Effective mass along ∇x from the ground state's density, in a face-centred cubic lattice with space group F23

In the infinite continuum, H = −∇² + (∇²√ρ)/√ρ has ground state √ρ, where

ρ = 1 − 0.35 C₁ + 0.35 C₂ + 0.04 C₃ + 0.04 C₄
C₁ = cos x cos y cos z
C₂ = sin x sin y sin z
C₃ = cos 2x + cos 2y + cos 2z
C₄ = cos(4x + 2y) + cos(4x − 2y) + cyclic

For small k along ∇x the lowest band is φ|k|². Bound φ = m/m*, which is also a mean-field condensate's superfluid fraction at this density. “+ cyclic” adds the two images, under x → y → z → x, of all the terms before it in its sum.

Bounds are rounded outwards (lower ones down, upper ones up). Percentages come from the printed numbers.

For periodic u, the state √ρ exp(iκ(x + u)) has energy κ²J, where J = ⟨ρ|∇(x + u)|²⟩ is a mean over the cell. The best u is exact to order κ², so φ = min J. Subdividing the cell proves 0.28 ≤ ρ ≤ 1.72, so φ ≥ 0.28. By Cauchy–Schwarz, any conserved current also gives a lower bound. A uniform one gives φ ≥ 1/⟨1/ρ⟩ ≥ 0.95, and straight streamlines (Leggett) the mean of each line's harmonic mean, φ ≥ 0.96. At fixed x, ρ averages to 1 + 0.04 cos 2x, so the best u(x) gives the harmonic mean of that, φ ≤ 1.000.

Any u has a residual r = ∇·ρ∇(x + u), and correcting it would lower J by exactly ⟨r (−∇·ρ∇)⁻¹ r⟩. Replacing ρ there by its extremes puts the minimum between J − R/0.28 and J − R/1.72, where R = ⟨r (−∇²)⁻¹ r⟩. These 34 waves are needed, with −∇²f = tf:

wave | t | mean square
f₁ = cos x sin y sin z | 3 | 1/8
f₂ = sin x cos y cos z | 3 | 1/8
f₃ = sin 2x | 4 | 1/2
f₄ = sin 4x cos 2y | 20 | 1/4
f₅ = sin 2x cos 4z | 20 | 1/4
f₆ = sin 2x cos 2y | 8 | 1/4
f₇ = sin 2x cos 2z | 8 | 1/4
f₈ = sin 2y sin 2z | 8 | 1/4
f₉ = cos 3x sin y sin z | 11 | 1/8
f₁₀ = sin 3x cos y cos z | 11 | 1/8
f₁₁ = cos x sin 3y sin z | 11 | 1/8
f₁₂ = sin x cos 3y cos z | 11 | 1/8
f₁₃ = cos x sin y sin 3z | 11 | 1/8
f₁₄ = sin x cos y cos 3z | 11 | 1/8
f₁₅ = cos 2x sin 2y sin 2z | 12 | 1/8
f₁₆ = sin 2x cos 2y cos 2z | 12 | 1/8
f₁₇ = cos 3x sin 3y sin z | 19 | 1/8
f₁₈ = sin 3x cos 3y cos z | 19 | 1/8
f₁₉ = cos 3x sin y sin 3z | 19 | 1/8
f₂₀ = sin 3x cos y cos 3z | 19 | 1/8
f₂₁ = cos x sin 3y sin 3z | 19 | 1/8
f₂₂ = sin x cos 3y cos 3z | 19 | 1/8
f₂₃ = cos 5x sin y sin z | 27 | 1/8
f₂₄ = sin 5x cos y cos z | 27 | 1/8
f₂₅ = cos x sin 5y sin z | 27 | 1/8
f₂₆ = sin x cos 5y cos z | 27 | 1/8
f₂₇ = cos x sin y sin 5z | 27 | 1/8
f₂₈ = sin x cos y cos 5z | 27 | 1/8
f₂₉ = cos 5x sin 3y sin z | 35 | 1/8
f₃₀ = sin 5x cos 3y cos z | 35 | 1/8
f₃₁ = cos 3x sin y sin 5z | 35 | 1/8
f₃₂ = sin 3x cos y cos 5z | 35 | 1/8
f₃₃ = cos x sin 5y sin 3z | 35 | 1/8
f₃₄ = sin x cos 5y cos 3z | 35 | 1/8

∇x·∇C₁ = −f₂, ∇x·∇C₂ = f₁, ∇x·∇C₃ = −2 f₃ and ∇x·∇C₄ = −8 f₄ − 4 f₅. So u = 0 has r = 0.35 f₁ + 0.35 f₂ − 0.08 f₃ − 0.32 f₄ − 0.16 f₅ and R = 0.35²×(1/8)/3 + 0.35²×(1/8)/3 + 0.08²×(1/2)/4 + 0.32²×(1/4)/20 + 0.16²×(1/4)/20 ≈ 0.01261, giving 0.954 ≤ φ ≤ 0.993, which gains nothing from below. Next vary u in f₁ and f₂.

−∇·(C₁∇f₁) = (1/2) f₈ + (3/4) f₁₅
−∇·(C₂∇f₁) = (1/4) f₃ − (1/2) f₆ − (1/2) f₇ + (3/4) f₁₆
−∇·(C₃∇f₁) = −(1/2) f₁ + (5/2) f₉ + (5/2) f₁₁ + (5/2) f₁₃
−∇·(C₄∇f₁) = (3/2) f₉ − (3/2) f₁₁ + (3/2) f₁₃ + (1/2) f₁₇ − (1/2) f₁₉ − (1/2) f₂₁ − (5/2) f₂₃ − (5/2) f₂₅ + (5/2) f₂₇ + (9/2) f₂₉ + (9/2) f₃₁ + (9/2) f₃₃
−∇·(C₁∇f₂) = (1/4) f₃ + (1/2) f₆ + (1/2) f₇ + (3/4) f₁₆
−∇·(C₂∇f₂) = (1/2) f₈ − (3/4) f₁₅
−∇·(C₃∇f₂) = (1/2) f₂ + (5/2) f₁₀ + (5/2) f₁₂ + (5/2) f₁₄
−∇·(C₄∇f₂) = (3/2) f₁₀ − (3/2) f₁₂ + (3/2) f₁₄ − (1/2) f₁₈ + (1/2) f₂₀ + (1/2) f₂₂ + (5/2) f₂₄ + (5/2) f₂₆ − (5/2) f₂₈ + (9/2) f₃₀ + (9/2) f₃₂ + (9/2) f₃₄

With coefficients c₁ and c₂, J = 1 − 0.0875 c₁ − 0.0875 c₂ + 0.3725 c₁² + 0.3775 c₂². Near its minimum, u = 0.12 f₁ + 0.12 f₂ has J ≈ 0.98980 and
r = −0.0076 f₁ − 0.0124 f₂ − 0.08 f₃ − 0.32 f₄ − 0.16 f₅ + 0.042 f₆ + 0.042 f₇ − 0.0192 f₉ − 0.0192 f₁₀ − 0.0048 f₁₁ − 0.0048 f₁₂ − 0.0192 f₁₃ − 0.0192 f₁₄ + 0.063 f₁₅ − 0.0024 f₁₇ + 0.0024 f₁₈ + 0.0024 f₁₉ − 0.0024 f₂₀ + 0.0024 f₂₁ − 0.0024 f₂₂ + 0.012 f₂₃ − 0.012 f₂₄ + 0.012 f₂₅ − 0.012 f₂₆ − 0.012 f₂₇ + 0.012 f₂₈ − 0.0216 f₂₉ − 0.0216 f₃₀ − 0.0216 f₃₁ − 0.0216 f₃₂ − 0.0216 f₃₃ − 0.0216 f₃₄.
Then R ≈ 0.00259 (its largest parts being 49% from f₄, 31% from f₃ and 12% from f₅), so 0.9805 ≤ φ ≤ 0.9883. The best u has the symmetry of ∇x·∇ρ, and all such waves up to a cutoff give:

symmetrized waves in u | J ≤ | φ ≥ | φ ≤ | width/(1 − φ) | time
27 with t ≤ 20 | 0.98707 | 0.98679 | 0.98703 | 1.8% | 5 ms
63 with t ≤ 36 | 0.986991 | 0.986948 | 0.986984 | 0.28% | 1 ms
150 with t ≤ 68 | 0.9869770 | 0.9869708 | 0.9869760 | 0.040% | 6 ms
308 with t ≤ 108 | 0.98697485 | 0.98697451 | 0.98697480 | 0.0022% | 10 ms

So 1.01319709 ≤ m*/m ≤ 1.01319740. Second order in ρ − 1 gives 1 − 0.01261, which is provably too high, by about 3.2% of 1 − φ.

Changing the modulation gives:

ρ | second order | certified φ
1 − 0.175 C₁ + 0.175 C₂ + 0.02 C₃ + 0.02 C₄ | 0.9968 | [0.9968, 0.9969]
1 + 0.35 C₂ + 0.04 C₃ + 0.04 C₄ | 0.9925 | [0.9920, 0.9921]
1 − 0.35 C₁ + 0.04 C₃ + 0.04 C₄ | 0.9925 | [0.9925, 0.9926]
1 − 0.35 C₁ + 0.35 C₂ + 0.04 C₄ | 0.9882 | [0.9879, 0.9880]
1 − 0.35 C₁ + 0.35 C₂ + 0.04 C₃ | 0.9890 | [0.9887, 0.9888]